An electron outside a charged metal sphere

The sphere has radius a = 30 and charge 2, and the electron has ℓ = 8. At height z, with the centrifugal term included, v = 0.25/z − 0.25/(z + 60) − 51/(z + 30)² + 2/(z + 30). In atomic units H = −½ d²/dz² + V on the continuum z > 0, with a hard wall at 0 and V = −v. Enclose E, the lowest level.

Bounds are rounded outwards (lower ones down, upper ones up). Gaps and percentages come from the printed numbers.

Near 0, v ≈ 0.25/z + 7/1200, and far out v ≈ 2/(z + 30) − 36/(z + 30)² + 13500/(z + 30)⁴.

The positive function ψ = z (z + 9.7)^(−0.3977) exp(−0.209z) has
  Hψ/ψ = V − 0.0218405 + 0.25/z − 0.1241193/(z + 9.7) − 0.277932645/(z + 9.7)².
Interval arithmetic shows that this exceeds −0.0436 everywhere, so by Barta's theorem E does too.
Some values, each from the unrounded v:
z | z·v | V | Hψ/ψ
0.2 | 0.251 | −1.26 | −0.0434
0.6 | 0.254 | −0.423 | −0.0433
2 | 0.267 | −0.134 | −0.0431
3 | 0.279 | −0.0931 | −0.0431
5 | 0.308 | −0.0617 | −0.0432
6 | 0.324 | −0.0541 | −0.0433
10 | 0.396 | −0.0396 | −0.0434
20 | 0.580 | −0.0290 | −0.0428
30 | 0.742 | −0.0247 | −0.0415

Temple's E ≥ ⟨H⟩ − variance/(ρ − ⟨H⟩) needs a floor ρ under all but one level. Counting nodes in a staircase below V gives ρ = −0.0242. The trial φ = z exp(−0.25z) has Hφ = z (−0.03125)exp(−0.25z) + (V + 0.25/z)φ, so ⟨H⟩ ≈ 0.03125 − 0.07439 = −0.04314, the first term being kinetic, with variance 4.79e-6. Subtracting 4.79e-6/0.0189 gives E ≥ −0.04340.

Lehmann's and Ritz's bounds from z (1 + (α − 0.25)z)exp(−αz), with a geometric sequence of α chosen afresh in each row. The moments (uncertified) are Ritz's, and the variance is that of the mixture with the highest Temple bound. Gaps are relative to the binding at the best upper bound.
functions | first α | ratio | ⟨z⟩ | ⟨v⟩ | variance | lower | upper | gap/binding | seconds, given the α
1 | 0.25 | – | 6.00 | 0.0744 | 4.8e-6 | −0.04340 | −0.04313 | 0.0062 | 0.01
2 | 0.24 | 1.2 | 6.47 | 0.0708 | 5.9e-9 | −0.04326101 | −0.04326069 | 7.4e-6 | 0.02
3 | 0.24 | 1.2 | 6.47 | 0.0708 | 9.9e-9 | −0.04326087 | −0.04326071 | 3.7e-6 | 0.02
5 | 0.2 | 1.2 | 6.47 | 0.0708 | 2.3e-11 | −0.04326078630 | −0.04326078610 | 4.6e-9 | 0.03

So −0.04326078630 ≤ E ≤ −0.04326078610. Half of the variance comes from z < 3.9 with one function, and from z < 30 with 5. Relative to the binding energy, the earlier lower bound falls short of the best upper one by 0.78% (Barta). The state is bound by about 1180 meV, 0.34 nm above the wall on average.

Some low levels:
level | lower | upper
1 | −0.043261 | −0.043260
2 | −0.023703 | −0.023702
3 | −0.018089 | −0.018088
4 | −0.014649 | −0.014647